The quadrupole moment Θ_xx of HPS from density matrices under an energy cap

HPS lies in the yz plane, with z pointing from P to S and H on the +y side. It has P–H = 1.46 Å, P–S = 1.95 Å and ∠HPS = 103°. Ĥ is the Coulomb Hamiltonian of 10 electrons (22 more are frozen) in 8 orbitals: 10a′² 11a′² 12a′² 3a″² 13a′² of Hartree–Fock (RHF) in cc-pVDZ, and the 3 virtual combinations closest to the STO-3G space. Its rounded integrals define a finite-basis problem, not the continuum one. Energies are in mEh, with totals counted from E(RHF) = −738.831 Eh. The Fock levels are 10a′ −747 (47% on P), 11a′ −529 (39% on P), 12a′ −448 (51% on P), 3a″ −404 (63% on S), 13a′ −348 (71% on S), 4a″ 71 (63% on P), 14a′ 360 (57% on P) and 15a′ 389 (52% on P). Percentages are uncertified weights of orbitals on atoms and, below, of vectors in excitations i → a of the RHF determinant (only the largest are listed).

ψ is the lowest of 616 ¹A′ states (in Cs), and A is the quadrupole moment Θ_xx, ½Σq(3x² − r²) over all charges q, about the centre of nuclear charge (in ea₀²). Operators are projected on these states. Enclose ⟨A⟩ in ψ by semidefinite programs over the 616 elements of the one- and two-electron density matrices, given the electron number N, the spin S and an upper bound U on the energy. Bounds are rounded outwards. Widths are taken from the printed bounds; other table entries, intermediate steps and diagnostics use unrounded values.

The one-electron matrix of A has the rounded eigenvalues −1.23, 0.42, 0.5, 2.13, 2.93, 3.44, 4.4, 6.75, and the nuclei and frozen electrons add −23.47. Filling the unrounded ones from either end with 5 pairs gives A₋ = −14 ≤ A ≤ A₊ = 15.9. Shell by shell, RHF gives −23.473 (nuclei and frozen electrons) + 2×3.389 (10a′) + 2×3.417 (11a′) + 2×3.190 (12a′) − 2×1.178 (3a″) + 2×3.602 (13a′) ≈ 1.37. Every state has ⟨O†O⟩ ≥ 0 for O ~ aa (D), a†a† (Q) and a†a (G), and ⟨O†O + OO†⟩ ≥ 0 for aaa (T1). For O ~ a†a that keep its spin and spatial symmetry, the eigenstate ψ also obeys 16 Brillouin equations ⟨[Ĥ, O]⟩ = 0 (B) and, being the lowest, stability, ⟨[O†, [Ĥ, O]]⟩ ≥ 0 (St). So ⟨A⟩ lies between the extremes of A over all density matrices that pass these tests and have ⟨Ĥ⟩ ≤ U; no gap is needed. With U = −63.54, from full CI, verified dual solutions give these intervals, whose widths are in units of 0.0582, the distance from RHF's 1.3665 to the uncertified true 1.3083:
conditions | largest block | seconds | energy ≥ | ⟨A⟩ | width
D and occupations ≤ 2 | 24 | 0.53 | −3657 | [−14.0, 15.9] | 510
DQ | 24 | 0.66 | −278 | [−5.2, 4.8] | 170
DQG | 40 | 1.3 | −71.5 | [0.4, 2.1] | 29
DQG + B | 40 | 1.2 | −71.5 | [0.93, 1.51] | 10
DQG + T1 | 94 | 4.1 | −67.6 | [0.7, 1.9] | 21
DQG + T1 + B | 94 | 3.9 | −67.6 | [1.08, 1.45] | 6.4

B removes 66% of the DQG width. It cannot raise the energy bound, since the relaxed set is closed under orbital rotations. T1 takes the distance from that bound to U from 7.96 to 4.06, for which a square-root law predicts a width of 1.7×√(4.06/7.96) ≈ 1.2; it is 1.2. Keeping occupations between 0 and 2, DQG + B gives [0.86, 1.54] without D, [−0.3, 1.9] without Q and [−4.2, 3.5] without G.

On states of this N and S, with the squares O†O sorted by O's spin, the DQG certificates read, with rounded multipliers, A − 0.4 ⪰ 0.0511(U − Ĥ) + squares, whose mean in ψ includes 49% from singlet G, 26% from triplet G and 15% from singlet Q; and 2.1 − A ⪰ 0.0495(U − Ĥ) + squares, whose mean in ψ includes 44% from singlet G, 28% from triplet G and 18% from singlet Q. DQG's extreme one-electron density matrices (uncertified) differ most in:
element | of A | at the minimum | in ψ | at the maximum
10a′–15a′ | 1.76 | −0.085 | −0.016 | 0.053
10a′–14a′ | 1.28 | −0.080 | −0.020 | 0.033
11a′–15a′ | 1.18 | −0.044 | 0.002 | 0.052
11a′–14a′ | 0.98 | −0.047 | −0.005 | 0.047
The minimum has |⟨[Ĥ, O]⟩| = 140 for the rotation of 10a′ into 15a′, and a violated doublet T1 condition, led by a(11a′) a(12a′) a(15a′). The maximum has |⟨[Ĥ, O]⟩| = 140 for the rotation of 10a′ into 15a′, and a violated doublet T1 condition, led by a(10a′) a(11a′) a(15a′).

Looser caps give these intervals, beside the extremes over genuine states under the same cap:
cap U | all ¹A′ states (uncertified) | DQG | DQG + B | DQG + B + St
none | – | [−14.0, 15.9] | [−10.3, 12.2] | [−7.6, 11.1]
0 (RHF) | [−1.0, 3.5] | [−1.4, 3.7] | [−0.7, 2.3] | [−0.7, 2.3]
−60.2 (CISD) | [0.8, 1.8] | [0.3, 2.3] | [0.83, 1.56] | [0.83, 1.56]
−63.54 (full CI) | [1.281, 1.335] | [0.4, 2.1] | [0.93, 1.51] | [0.93, 1.51]

Under the RHF and CISD caps, DQG + B gives a narrower interval than perfect knowledge of which density matrices belong to states would. With no cap, B and St leave 63% of DQG's interval, and B alone 75%. Every interval contains the RHF value, 1.367, so the direction of the correlation shift is not decided. ⟨A⟩ is positive, as DQG is the first to prove.